Thermal correlation of the spin-½ Heisenberg antiferromagnet on the two-sided comb at T = 5

The infinite two-sided comb has sites A, B and C in each cell (x). With a bare letter meaning cell 0, the bonds of type 1 are the translates of A–A(1); those of type 2 are the translates of A–B and A–C. Each site has Pauli matrices σ = (X, Y, Z), and H is the sum of σᵢ·σⱼ over bonds of type 1 and (1/2) σᵢ·σⱼ over bonds of type 2. Bound ⟨Z₁Z₂⟩, where spin 1 is on A and spin 2 is on A(1), in any equilibrium state at temperature T = 5 that has all of H's symmetries.

Bounds are rounded outwards (lower ones down, upper ones up), unless marked "about". Gaps come from the printed numbers.

In equilibrium no local operator a can lower the free energy, which gives the energy–entropy balance ⟨a†[H,a]⟩/T ≥ ⟨a†a⟩ ln(⟨a†a⟩/⟨aa†⟩). The right side is convex, and so at least its tangent (1 + t)⟨a†a⟩ − c⟨aa†⟩ whenever c ≥ eᵗ.

Number the nearby sites 3 = A(−1), 4 = B, 5 = C, 6 = A(2), 7 = B(1), 8 = C(1). Then [H, Z₁] = −2iY₁X₂ − 2iY₁X₃ + 2iX₁Y₂ + 2iX₁Y₃ − iY₁X₄ + iX₁Y₄ − iY₁X₅ + iX₁Y₅, and so on. Symmetry, with complex conjugation, reduces the averages needed below to m₁ = ⟨Z₁Z₂⟩, m₂ = ⟨Z₁Z₄⟩, m₃ = ⟨Z₂Z₃⟩ and m₄ = ⟨Z₂Z₄⟩. Each inequality is scaled to whole numbers.

For a lower bound:
a = X₂ − X₁ − iY₁Z₂ + iZ₁Y₂ has ⟨a†a⟩ = 4 − 12m₁, ⟨aa†⟩ = 4 + 4m₁ and ⟨a†[H,a]⟩ = 16 − 72m₁ − 24m₂ + 24m₃ + 24m₄, and with t = 3/2, c = 9/2 gives 7 + 21m₁ − 3m₂ + 3m₃ + 3m₄ ≥ 0.
The positive operator (1 + X₂X₄)(1 + X₁X₄) gives 1 + m₁ + m₂ + m₄ ≥ 0.
The positive operator (1 − X₂X₄)(1 − Y₂Y₄) gives 1 − 3m₄ ≥ 0.
The positive operator (1 − X₂X₃)(1 − Y₂Y₃) gives 1 − 3m₃ ≥ 0.
Added with weights 1, 3, 2, 1, these make 13 + 24m₁ ≥ 0. So m₁ ≥ −13/24, about −0.542.

For an upper bound:
a = X₁X₂ + Y₁Y₂ + Z₁Z₂ has ⟨a†a⟩ = 3 − 6m₁, ⟨aa†⟩ = 3 − 6m₁ and ⟨a†[H,a]⟩ = −24m₁ − 24m₂ + 24m₃ + 24m₄, and with t = 0, c = 1 gives −m₁ − m₂ + m₃ + m₄ ≥ 0.
a = X₂ − X₁ + iY₁Z₂ − iZ₁Y₂ has ⟨a†a⟩ = 4 + 4m₁, ⟨aa†⟩ = 4 − 12m₁ and ⟨a†[H,a]⟩ = −16 − 40m₁ − 24m₂ − 8m₃ − 8m₄, and with t = 1/2, c = 5/3 gives −19 − 255m₁ − 36m₂ − 12m₃ − 12m₄ ≥ 0.
Added with weights 10, 1, these make −19 − 265m₁ − 46m₂ − 2m₃ − 2m₄ ≥ 0. As no m exceeds 1 in size, m₁ ≤ 31/265, about 0.117.

Imposing this for every a on k connected sites, at 12 equally spaced t up to ±1.1, with stationarity and positive density matrices on k + 1 sites, is a semidefinite program. Gaps are relative to the size of a 14-site cluster's uncertified −0.21.
k | shapes of k sites | unknown averages | m₁ ≥ | m₁ ≤ | gap | time
1 | 2 | 2 | −1.000 | 0.334 | 635% | 0.1 s
2 | 2 | 5 | −0.467 | −0.097 | 176% | 0.1 s
3 | 3 | 31 | −0.343 | −0.129 | 102% | 0.9 s

At k = 3, the range is [−0.667, 0.334] without the balance inequalities, [−0.663, −0.119] with only the negative t, [−0.343, −0.103] with only the positive t, and [−0.366, −0.126] with four t up to ±0.9. Leaving out stationarity changes neither end by as much as 0.001. At other temperatures, with the t spaced to suit, it is [−0.059, −0.046] at T = 20, [−0.136, −0.085] at T = 10, [−0.632, −0.133] at T = 5/2 and [−0.662, −0.073] at T = 5/4.